Heat-bath dynamics of a binary source with two bits of memory

A doubly infinite stationary sequence of bits continues with a 1 after 00, 01, 10 and 11 with probabilities 1/2, 1/4, 2/3 and 3/4. At rate 1 each site is redrawn given all the others. Bound the generator's gap Δ in equilibrium.

All bounds are rounded outwards (lower ones down, upper ones up), and net rates are rounded down. The percentage width comes from the printed bounds, as does the percentage after “at least”, which is rounded down.

Minus the generator is H = Σhᵢ, with projectors hᵢ = 1 − (conditional average over site i). In each context, with a dot for that site, the odds of 0:1 are
1:1 in 00·00
1:2 in 00·01 10·00
6:1 in 00·10 01·00
2:3 in 00·11 11·00
3:1 in 01·01 10·10
8:1 in 01·10
8:9 in 01·11 11·10
1:4 in 10·01
1:3 in 10·11 11·01
8:81 in 11·11

Path coupling gives Δ ≥ κ if a one-site difference between two copies always heals faster, by κ, than it spreads. It spreads to a neighbour at the difference of that neighbour's two flip rates. The worst contexts, one for each net rate:
context | healing rate | spreading rates at offsets −2,−1,1,2 | net
1001·1101 | 1 | 1/2, 1/15, 19/68, 1/2 | −0.347
0111·1101 | 1 | 64/153, 57/356, 19/68, 1/2 | −0.358
0011·1100 | 1 | 16/35, 19/68, 19/68, 16/35 | −0.474
0011·1101 | 1 | 16/35, 19/68, 19/68, 1/2 | −307/595
1011·1101 | 1 | 1/2, 19/68, 19/68, 1/2 | −19/34
So it fails.

H² is H plus anticommutators, and only nearby ones can be negative. They obey {hᵢ,hⱼ} ≥ −c(hᵢ + hⱼ), with c the largest canonical correlation below 1 between the two sites, given the rest. The leading cases at each distance, one for each nonzero value:
context | joint weights | c²
00··00 | [[6,6], [6,1]] | 30²/(12·7·12·7) = 25/196
00··01 | [[3,6], [3,1]] | 15²/(9·4·6·7) = 25/168
00··11 | [[4,6], [8,9]] | 12²/(10·17·12·15) = 2/425
01··10 | [[24,8], [8,9]] | 152²/(32·17·32·17) = 0.0781
01··11 | [[24,72], [8,81]] | 1368²/(96·89·32·153) = 0.0447
10··01 | [[3,6], [6,2]] | 30²/(9·8·9·8) = 25/144
11··11 | [[8,24], [24,243]] | 1368²/(32·267·32·267) = 0.0256
00·1·00 | [[12,2], [2,3]] | 32²/(14·5·14·5) = 0.209
00·1·01 | [[6,2], [1,3]] | 16²/(8·4·7·5) = 8/35
00·1·10 | [[48,6], [8,9]] | 384²/(54·17·56·15) = 0.191
01·1·01 | [[24,8], [3,9]] | 192²/(32·12·27·17) = 32/153
01·1·10 | [[64,8], [8,9]] | 512²/(72·17·72·17) = 0.175
10·1·01 | [[3,1], [1,3]] | 8²/(4·4·4·4) = 1/4
10·1·11 | [[24,27], [8,81]] | 1728²/(51·89·32·108) = 0.190
So c ≤ 5/12 and 1/2 at distances 1 and 2: H² ≥ (1 − 2Σc)H has coefficient −5/6 and fails.

The transfer matrix on 00, 01, 10, 11 is [[6,6,0,0], [0,0,9,3], [4,8,0,0], [0,0,3,9]]/12. From (x − 1)(24x³ − 6x² − 9x + 2) = 0 its top eigenvalue is 1, with left vector (2, 3, 3, 3) and right (1, 1, 1, 1). So P(000) = 1/11, P(001) = 1/11, P(010) = 9/44, P(011) = 3/44, P(100) = 1/11, P(101) = 2/11, P(110) = 3/44, P(111) = 9/44.

Upper bounds. A test function Σₓe^(ikx)uₓ gives Δ ≤ f/S, its Dirichlet form over its variance, per site. Below, [w] is 1 where the string w occurs and 0 elsewhere. For u = [0] at k = π, f sums probability × rate × |change|² over one direction of each move that contributes: 00(1→0)00 1/44 × 1/2 × 1; 00(1→0)01 1/22 × 1/3 × 1; 00(1→0)10 1/176 × 6/7 × 1; 00(1→0)11 3/176 × 2/5 × 1; 10(1→0)00 1/22 × 1/3 × 1; 10(1→0)01 1/11 × 1/5 × 1; 10(1→0)10 1/88 × 3/4 × 1; 10(1→0)11 3/88 × 1/4 × 1; 01(1→0)00 1/176 × 6/7 × 1; 01(1→0)01 1/88 × 3/4 × 1; 01(1→0)10 9/704 × 8/9 × 1; 01(1→0)11 27/704 × 8/17 × 1; 11(1→0)00 3/176 × 2/5 × 1; 11(1→0)01 3/88 × 1/4 × 1; 11(1→0)10 27/704 × 8/17 × 1; 11(1→0)11 81/704 × 8/89 × 1. S is the Fourier sum of the covariances at all distances, and both come from unrounded values. The best few distinct bounds from each length of string, with k the best multiple of π/2 or π/3 for each u:
u | mean | covariance at distance 0, 1, … | k | S | f | Δ ≤
[0] | 5/11 | 30/121, −3/121, 43/484 | π | 126/209 | 0.175 | 0.291
[01] | 3/11 | 24/121, −9/121, 15/242 | π | 12/19 | 0.233 | 0.369
[11] | 3/11 | 24/121, 63/484, 153/1936 | 0 | 1194/1331 | 0.2887 | 0.322
[010] | 9/44 | 315/1936, −81/1936, 117/1936 | π | 1629/3344 | 0.1682 | 0.346
[111] | 9/44 | 315/1936, 27/242, 567/7744 | 0 | 0.7789 | 0.2795 | 0.359
[1111] | 27/176 | 0.130, 0.0915, 243/3872, 0.0412 | 0 | 0.660 | 0.271 | 0.411
Optimizing u on 3, 4, 5, 7, 9 sites (4, 8, 16, 64, 256 parameters, 0.6 s) gives Δ ≤ 0.2837, 0.2836, 0.2825, 0.2822, 0.2821 at k = π.

Lower bounds. Let εₘ be the least nonzero level of m consecutive terms with the worst fixed boundary. Terms more than 2 apart commute, so their products are ≥ 0, and ‖h‖ ≤ 1. Squaring the block and adding its translates, as Knabe did, then gives Δ ≥ (mεₘ − 2²)/(m − 2), which no length below makes positive. A semidefinite program also finds a γ for which H² − γH splits into positive m-term pieces and positive distant products, so Δ ≥ γ.
m | largest matrix | εₘ ≥ | that boundary | unknowns in the program | γ | seconds
3 | 8 | 0.5223 | 00…00 | 96 | 0.235 | 0.09
4 | 16 | 0.4287 | 00…00 | 448 | 0.260 | 0.2
5 | 32 | 0.3921 | 00…00 | 1920 | 0.2733 | 3
6 | 64 | 0.3600 | 00…00 | 7936 | 0.2760 | 78
7 | 128 | 0.3445 | 00…00 | – | not run | 0.1
8 | 256 | 0.3307 | 00…00 | – | not run | 0.6

So 0.2760 ≤ Δ ≤ 0.2821, a width of 2.2% of the upper bound. The level ε₈ exceeds Δ by at least 17%.